Bottom of the lowest band, from local energies, in a tetragonal lattice with space group P4̄2c

A particle in the infinite continuum has H = −∇² + V, where

V = 0.8 C₁ − 0.8 C₂ − 1.5 C₃
C₁ = cos x + cos y
C₂ = cos x sin z − cos y sin z
C₃ = sin x sin y sin 2z

The coordinates are the phases bᵢ·r of the cell's reciprocal basis, so ∇² = ∂x² + ∂y² + 0.75∂z², with energies in units of ħ²b₁²/2m. Reciprocal vectors G = (h, j, l) have integer entries, and |G|² = h² + j² + 0.75l². Bound the least energy E₀, which is measured from V's mean.

Bounds are rounded outwards (lower ones down, upper ones up). Percentages come from the printed numbers.

Term by term V ≥ −(0.8×2 + 0.8×2 + 1.5×1) = −4.7, and subdividing the cell proves V ≥ v = −2.07. To improve on E₀ ≥ −2.07, write H = (∇ + ∇S)†·(∇ + ∇S) + ε, with S real and periodic. Here ε = V + ∇²S − |∇S|² is the local energy of exp(−S). The first term is nonnegative and annihilates exp(−S), so min ε ≤ E₀ ≤ max ε (Barta).

Build S from C₁, C₂ and C₃. Each symmetrized wave C below has −∇²C = tC, so its coefficient in ∇Cᵢ·∇Cⱼ is that in CᵢCⱼ times (tᵢ + tⱼ − t)/2.

wave | t | size at most
C₁ | 1 | 2
C₂ | 1.75 | 2
C₃ | 5 | 1
C₄ = cos x cos y | 2 | 1
C₅ = cos 2z | 3 | 1
C₆ = cos 2x + cos 2y | 4 | 2
C₇ = cos 2x sin z − cos 2y sin z | 4.75 | 2
C₈ = cos x cos y cos 2z | 5 | 1
C₉ = sin 2x sin y cos z − sin x sin 2y cos z | 5.75 | 2
C₁₀ = cos 2x cos 2z + cos 2y cos 2z | 7 | 2
C₁₁ = cos 2x cos 2y | 8 | 1
C₁₂ = sin 2x sin y sin 2z + sin x sin 2y sin 2z | 8 | 2
C₁₃ = sin 2x sin y cos 3z − sin x sin 2y cos 3z | 11.75 | 2
C₁₄ = cos 4z | 12 | 1
C₁₅ = cos 2x cos 4z + cos 2y cos 4z | 16 | 2
C₁₆ = cos 2x cos 2y cos 4z | 20 | 1

C₁² = 1 + 2 C₄ + (1/2) C₆, so |∇C₁|² = 1 − (1/2) C₆
C₁C₂ = (1/2) C₇, so ∇C₁·∇C₂ = −(1/2) C₇
C₁C₃ = (1/2) C₁₂, so ∇C₁·∇C₃ = −(1/2) C₁₂
C₂² = 1/2 − C₄ − (1/2) C₅ + (1/4) C₆ + C₈ − (1/4) C₁₀, so |∇C₂|² = 7/8 − (3/4) C₄ − (1/8) C₅ − (1/16) C₆ − (3/4) C₈ + (7/16) C₁₀
C₂C₃ = (1/4) C₉ − (1/4) C₁₃, so ∇C₂·∇C₃ = (1/8) C₉ + (5/8) C₁₃
C₃² = 1/8 − (1/8) C₆ + (1/8) C₁₁ − (1/8) C₁₄ + (1/8) C₁₅ − (1/8) C₁₆, so |∇C₃|² = 5/8 − (3/8) C₆ + (1/8) C₁₁ + (1/8) C₁₄ − (3/8) C₁₅ + (5/8) C₁₆

For S = s₁C₁ + s₂C₂ + s₃C₃, ε has mean −s₁² − 0.875 s₂² − 0.625 s₃², and its terms include C₁ times 0.8 − s₁, C₂ times −0.8 − 1.75 s₂ and C₃ times −1.5 − 5 s₃.

The coefficients 0.8, −16/35 and −0.3 would make ∇²S cancel V. Tuned for a term-by-term estimate, S = 0.19 C₁ − 0.32 C₂ − 0.3 C₃ gives
ε = −0.18195 + 0.61 C₁ − 0.24 C₂ + 0.0768 C₄ + 0.0128 C₅ + 0.0582 C₆ − 0.0608 C₇ + 0.0768 C₈ − 0.024 C₉ − 0.0448 C₁₀ − 0.01125 C₁₁ − 0.057 C₁₂ − 0.12 C₁₃ − 0.01125 C₁₄ + 0.03375 C₁₅ − 0.05625 C₁₆.
The waves add up to at most 2.7423 in size, so E₀ ≥ −2.925, which is no better than v.

Tuned for the true minimum, S = 0.38 C₁ − 0.26 C₂ − 0.24 C₃ gives
ε = −0.23955 + 0.42 C₁ − 0.345 C₂ − 0.3 C₃ + 0.0507 C₄ + 0.00845 C₅ + 0.098025 C₆ − 0.0988 C₇ + 0.0507 C₈ − 0.0156 C₉ − 0.029575 C₁₀ − 0.0072 C₁₁ − 0.0912 C₁₂ − 0.078 C₁₃ − 0.0072 C₁₄ + 0.0216 C₁₅ − 0.036 C₁₆.
At (π, π, 0), ε ≈ −0.840, and subdivision proves −0.865 ≤ ε ≤ 0.85 everywhere.

Since min ε is concave in S, it can be maximized numerically, and then proved by subdivision. The listed waves join S in order of their terms' sizes in the last ε above. The shortfall is measured from the upper end of −0.6432 ≤ E₀ ≤ −0.6431, which Ritz's method and a Schur complement give in 474 fully symmetric functions (the ground state is positive, so it has that symmetry).

waves in S | rounded coefficients of C₁, C₂, C₃ | E₀ ≥ | relative shortfall | time
C₁, C₂ and C₃ | 0.39, −0.26, −0.24 | −0.865 | 35% | 0.3 s
+ C₆, C₇ | 0.52, −0.30, −0.25 | −0.769 | 20% | 2.5 s
+ C₁₀, C₁₂, C₁₃ | 0.54, −0.31, −0.26 | −0.762 | 18% | 0.6 s
+ C₄, C₅, C₈, C₉, C₁₁, C₁₄, C₁₅, C₁₆ | 0.56, −0.33, −0.28 | −0.691 | 7.4% | 0.7 s
+ 16 more from the previous row's ε | 0.61, −0.36, −0.29 | −0.665 | 3.4% | 1.1 s

The dual of the first row minimizes the energy over densities subject only to the uncertainty relation ⟨−∇²⟩ ≥ (1/4) ⟨C₁⟩²/⟨1 − (1/2) C₆⟩ and those for other mixtures of C₁, C₂ and C₃. These means are uncertified:

mean of | relaxed density | ground state
C₁ | −0.95 | −0.96
C₂ | 0.30 | 0.23
C₃ | 0.13 | 0.05
−∇² | 0.33 | 0.38

Second-order perturbation theory gives −0.8²×1/1 − 0.8²×(1/2)/1.75 − 1.5²×(1/8)/5 ≈ −0.8791, which is provably too low, by about 37% of |E₀|.